Gap of a frustration-free condensate with 5 modes

N bosons with annihilators a, b, c, d, e have the Hamiltonian H/N, where H = B₁†B₁ + 3B₂†B₂ + 3B₃†B₃ + 3B₄†B₄ + 3B₅†B₅ + 2B₆†B₆ and
B₁ = ac − b²
B₂ = ad − bc
B₃ = ae − 2bd
B₄ = bd − c²
B₅ = be − 2cd
B₆ = ce − 2d²
Bound the least nonzero level Δ as N → ∞.

All bounds are rounded outwards (lower ones down, upper ones up). The percentage width comes from the printed bounds.

H is a sum of positive terms hᵢⱼ, one for each pair of particles. On monomials in the creation operators it acts by differentiation, and is an integer matrix. It conserves n(b) + 2n(c) + 3n(d) + 4n(e). Two particles: H = [[1,−2], [−1,2]] on ac,b²; H = [[3,−3], [−3,3]] on ad,bc; H = [[3,−6,0], [−6,15,−6], [0,−3,6]] on ae,bd,c²; H = [[3,−6], [−6,12]] on be,cd; H = [[2,−8], [−4,16]] on ce,d²; and H = 0 on any other pair. So a pair term has norm at most 18.709.

Upper bounds. A condensate φ on which every B vanishes has zero energy. Move one boson to an eigenvector of the weighted sum of ∇B∇Bᵀ/|φ|². That state is an eigenstate of H/N up to an error of order 1/√N, so each nonzero eigenvalue x is at least Δ. For example, by amplitudes a:b:c:d:e,
1:0:0:0:0 has [[0,0,0,0,0], [0,0,0,0,0], [0,0,1,0,0], [0,0,0,3,0], [0,0,0,0,3]], x²(x − 1)(x − 3)² = 0, so Δ ≤ 1.
0:0:0:0:1 has [[3,0,0,0,0], [0,3,0,0,0], [0,0,2,0,0], [0,0,0,0,0], [0,0,0,0,0]], x²(x − 2)(x − 3)² = 0, so Δ ≤ 2.
8:4:2:1:1 has [[5,−14,2,0,12], [−14,47,−29,0,−18], [2,−29,87,−64,−10], [0,0,−64,256,−128], [12,−18,−10,−128,124]]/43, x²(79507x³ − 959631x² + 2891062x − 2459184) = 0, so Δ ≤ 1.526.
1:1:1:1:2 has [[16,−17,−2,−9,6], [−17,34,−17,0,0], [−2,−17,36,−13,−2], [−9,0,−13,62,−20], [6,0,−2,−20,8]]/8, x²(4x − 15)(4x² − 63x + 238) = 0, so Δ ≤ 15/4.
1:2:4:8:32 has [[3280,−1648,−44,−360,96], [−1648,4096,−1708,−540,144], [−44,−1708,3021,−1718,160], [−360,−540,−1718,2303,−316], [96,144,160,−316,47]]/1109, so Δ ≤ 2.370.

Lower bounds. H² sums products of pair terms that coincide (≥ 0), share one particle (T) or are disjoint (R ≥ 0). If T + tR ≥ κH for n particles and some fixed t, averaging over the n-subsets of N particles gives T + tR(n − 3)/(N − 3) ≥ κH(N − 2)/(n − 2). For large N the left side is at most H², so Δ ≥ κ/(n − 2). For n = 3, κ is the least generalized eigenvalue away from the zero mode. On the classes of connected states on which H acts:
a²c,ab²: H = [[2,−2], [−2,2]], T = [[2,−2], [−2,2]], κ = 1
a²d,abc,b³: H = [[6,−3,0], [−6,4,−6], [0,−1,6]], T = [[18,−12,18], [−24,19,−42], [6,−7,24]], κ² − 7κ + 9 = 0, κ = (7 − √13)/2
a²e,abd,ac²,b²c: H = [[6,−6,0,0], [−12,18,−6,−6], [0,−3,8,−2], [0,−3,−2,8]], T = [[18,−36,0,36], [−72,135,−18,−108], [0,−9,26,−8], [36,−54,−8,44]], 5κ³ − 59κ² + 78κ + 198 = 0, κ = −1.244
abe,acd,b²d,bc²: H = [[6,−6,−12,0], [−6,16,−2,−6], [−6,−1,32,−6], [0,−3,−6,12]], T = [[54,−30,−228,72], [−30,111,18,−120], [−114,9,570,−132], [36,−60,−132,108]], 17κ³ − 495κ² + 3576κ − 3690 = 0, κ = 1.234
ace,ad²,b²e,bcd,c³: H = [[6,−8,−2,−6,0], [−4,22,0,−3,0], [−1,0,8,−6,0], [−6,−6,−12,30,−18], [0,0,0,−3,18]], T = [[22,−44,50,−72,0], [−22,210,44,−114,54], [25,44,42,−132,108], [−72,−228,−264,603,−486], [0,18,36,−81,216]], 7κ⁴ − 249κ³ + 2258κ² − 1695κ − 30617 = 0, κ = −2.907
ade,bce,bd²,c²d: H = [[6,−3,−12,0], [−3,8,−8,−12], [−6,−4,46,−6], [0,−6,−6,30]], T = [[54,24,−384,72], [24,78,−180,−228], [−192,−90,1410,−282], [36,−114,−282,594]], 41κ³ − 2043κ² + 24072κ − 8892 = 0, κ = 0.3817
ae²,bde,c²e,cd²: H = [[6,−6,0,0], [−12,18,−6,−12], [0,−3,10,−8], [0,−6,−8,40]], T = [[18,−36,0,72], [−72,162,54,−468], [0,27,56,−220], [72,−234,−220,1088]], 7κ³ − 221κ² + 681κ + 225 = 0, κ = −0.3008
be²,cde,d³: H = [[6,−6,0], [−12,14,−24], [0,−4,48]], T = [[18,−30,144], [−60,148,−1056], [48,−176,1536]], κ² − 35κ + 72 = 0, κ = (35 − √937)/2
ce²,d²e: H = [[4,−8], [−8,16]], T = [[8,−16], [−16,32]], κ = 2
That proves nothing.
For n = 4, t = 1, κ is the least generalized eigenvalue away from the zero mode. On the worst classes of connected states on which H acts:
a³e,a²bd,a²c²,ab²c,b⁴: H = [[9,−6,0,0,0], [−18,21,−6,−6,0], [0,−3,10,−2,0], [0,−6,−4,9,−12], [0,0,0,−1,12]], T + R = [[54,−72,0,36,0], [−216,288,−36,−132,72], [0,−18,60,−14,24], [108,−132,−28,92,−216], [0,6,4,−18,120]], 2κ⁴ − 61κ³ + 550κ² − 1256κ − 1584 = 0, κ = −0.8842
a²ce,a²d²,ab²e,abcd,ac³,b³d,b²c²: H = [[10,−8,−2,−6,0,0,0], [−4,28,0,−3,0,0,0], [−2,0,11,−6,0,−18,0], [−12,−12,−12,34,−18,−6,−12], [0,0,0,−3,21,0,−2], [0,0,−6,−1,0,51,−6], [0,0,0,−3,−3,−9,20]], T + R = [[76,−88,36,−120,0,72,72], [−44,492,44,−144,54,18,36], [36,88,164,−150,108,−756,144], [−240,−576,−300,934,−576,−168,−504], [0,36,36,−96,330,36,−40], [24,12,−252,−28,36,1914,−288], [36,36,72,−126,−60,−432,364]], κ = −0.07960
That proves nothing.

Lower bounds on Δ as n grows. Knabe's version uses only the n-particle gap ε and the pair term's norm, and the other columns are κ/(n − 2):
n | largest matrix | gap ε of H ≥ | Knabe (ε − 18.709)/(n − 2) | t = 0 | t = 1 | t = 100 | seconds
3 | 5 | 4 | none | fails (≈ −2.9) | fails (≈ −2.9) | fails (≈ −2.9) | 0.03
4 | 8 | 5 | none | fails (≈ −0.74) | fails (≈ −0.44) | fails (≈ −0.44) | 0.05
5 | 12 | 6 | none | fails (≈ −0.017) | fails (≈ −0.017) | fails (≈ −0.016) | 0.06
7 | 24 | 8 | none | 0.448 | 0.449 | 0.451 | 0.2
10 | 55 | 11 | none | 0.782 | 0.784 | 0.787 | 0.6
15 | 150 | 15.99 | none | 0.956 | 0.9965 | 0.9985 | 2

So 0.9985 ≤ Δ ≤ 1, a width of 0.15% of the upper bound. A worst state (uncertified) at n = 15, t = 100 has mean composition 83:12:2:1:2%, against 100:0:0:0:0% for the best condensate above.